Intermediate Hamiltonians for a sum of two powers in two dimensions

In the continuum in two dimensions, H = −∇² + V(r) (ħ = 1, mass ½), with V(r) = r³ + 4√r. Bound the lowest level E with |m| = 1 and with |m| = 2, by splitting off a solvable harmonic Hamiltonian H₀ and projecting the rest on N functions. Errors, in brackets, are relative to the kinetic energy.

Bounds are rounded outwards (lower ones down, upper ones up). Errors come from the printed numbers.

Write H = H₀ + W with W > 0. By Cauchy–Schwarz, W ≥ Σ|i⟩(B⁻¹)ᵢⱼ⟨j| for any N functions, where Bᵢⱼ = ⟨i|1/W|j⟩. Bazley takes H₀'s lowest eigenstates, so the levels are bounded below by those of an N×N matrix, but capped at the first level of H₀ that is left out. Ritz's upper bound uses ⟨i|W|j⟩ in place of B⁻¹. Integrals and eigenvalues are enclosed in interval arithmetic, and errors are measured from the middle of a validated node count's interval. The tables give that matrix's lowest eigenvalue, the cap, and the resulting bounds.

For |m| = 1, 8.8652003 < E < 8.8652004, with a kinetic energy near 3.32, and the next level is between 15.684661 and 15.684662, with a kinetic energy near 7.15. The base potential 2.25r² leaves W = 4√r − 2.25r² + r³. H₀'s levels begin 6, 12 and 18, and its first two reduced radial functions are r^(3/2) e^(−3r²/4) and (1 − 3r²/4)r^(3/2) e^(−3r²/4). In the first, ⟨1/W⟩ ≈ 0.353293, whose inverse 2.83051 replaces ⟨W⟩ ≈ 2.90414. For N = 2, with normalized functions, B ≈ [[0.3532935, 0.04811832], [0.04811832, 0.2909684]] and B⁻¹ ≈ [[2.89573, −0.478876], [−0.478876, 3.51599]].
N | matrix's lowest | cap | lower | Ritz | lower, next level
1 | 8.8305 | 12 | 8.830 (1.1%) | 8.905 (1.2%) | 12.00 (52%)
2 | 8.86127 | 18 | 8.8612 (0.12%) | 8.86570 (0.015%) | 15.55 (1.9%)
3 | 8.86151 | 24 | 8.8615 (0.11%) | 8.86547 (0.0081%) | 15.6790 (0.079%)
4 | 8.86184 | 30 | 8.8618 (0.10%) | 8.86547 (0.0081%) | 15.6790 (0.079%)
6 | 8.86366 | 42 | 8.8636 (0.048%) | 8.865285 (0.0025%) | 15.6801 (0.064%)

Lowering the base to 2.25r² − 9 makes W more nearly constant, but lowers the caps. In its lowest state, ⟨1/W⟩ ≈ 0.0841639, whose inverse 11.8816 replaces ⟨W⟩ ≈ 11.9041. For N = 2, with normalized functions, B ≈ [[0.084163880, 0.0033196863], [0.0033196863, 0.078403123]] and B⁻¹ ≈ [[11.901458, −0.50392261], [−0.50392261, 12.775931]].
N | matrix's lowest | cap | lower | Ritz | lower, next level
1 | 8.8816 | 3 | 3.00 (177%) | 8.905 (1.2%) | 3.0 (177%)
2 | 8.864715 | 9 | 8.86471 (0.015%) | 8.86570 (0.015%) | 9.00 (93%)
3 | 8.864717 | 15 | 8.86471 (0.015%) | 8.86547 (0.0081%) | 15.00 (9.6%)
4 | 8.864725 | 21 | 8.86472 (0.014%) | 8.86547 (0.0081%) | 15.68380 (0.012%)
6 | 8.864953 | 33 | 8.86495 (0.0075%) | 8.865285 (0.0025%) | 15.68396 (0.0098%)
The cap sets the lower bound on E at N = 1.
The lowered base gives the better lower bound on E at N = 2, 3, 4 and 6.

For |m| = 2, 12.1851244 < E < 12.1851245, with a kinetic energy near 5.07, and the next level is between 19.284280 and 19.284281, with a kinetic energy near 9.15. With the base 2.25r², H₀'s levels begin 9, 15 and 21, and its first two reduced radial functions are r^(5/2) e^(−3r²/4) and (1 − r²/2)r^(5/2) e^(−3r²/4). In the first, ⟨1/W⟩ ≈ 0.319269, whose inverse 3.13216 replaces ⟨W⟩ ≈ 3.27278. For N = 2, with normalized functions, B ≈ [[0.319269, 0.0556276], [0.0556276, 0.255994]] and B⁻¹ ≈ [[3.25541, −0.707402], [−0.707402, 4.06006]].
N | matrix's lowest | cap | lower | Ritz | lower, next level
1 | 12.1322 | 15 | 12.132 (1.0%) | 12.273 (1.7%) | 15.00 (47%)
2 | 12.18265 | 21 | 12.1826 (0.050%) | 12.18591 (0.015%) | 19.13 (1.7%)
3 | 12.1841298 | 27 | 12.18412 (0.020%) | 12.18543 (0.0060%) | 19.2789 (0.059%)
4 | 12.184449 | 33 | 12.18444 (0.014%) | 12.185180 (0.0011%) | 19.2800 (0.047%)
6 | 12.184811 | 45 | 12.18481 (0.0062%) | 12.185150 (0.00050%) | 19.2829 (0.015%)

Lowering the base to 2.25r² − 9 makes W more nearly constant, but lowers the caps. In its lowest state, ⟨1/W⟩ ≈ 0.0818165, whose inverse 12.2225 replaces ⟨W⟩ ≈ 12.2728. For N = 2, with normalized functions, B ≈ [[0.081816508, 0.0046812313], [0.0046812313, 0.074694147]] and B⁻¹ ≈ [[12.266458, −0.76876341], [−0.76876341, 13.436110]].
N | matrix's lowest | cap | lower | Ritz | lower, next level
1 | 12.2225 | 6 | 6.00 (122%) | 12.273 (1.7%) | 6.0 (145%)
2 | 12.184954 | 12 | 12.00 (3.7%) | 12.18591 (0.015%) | 12.00 (80%)
3 | 12.184946 | 18 | 12.18494 (0.0036%) | 12.18543 (0.0060%) | 18.00 (14%)
4 | 12.185018 | 24 | 12.18501 (0.0023%) | 12.185180 (0.0011%) | 19.28361 (0.0073%)
6 | 12.1850653 | 36 | 12.185065 (0.0012%) | 12.185150 (0.00050%) | 19.28405 (0.0025%)
The cap sets the lower bound on E at N = 1 and 2.
The lowered base gives the better lower bound on E at N = 3, 4 and 6.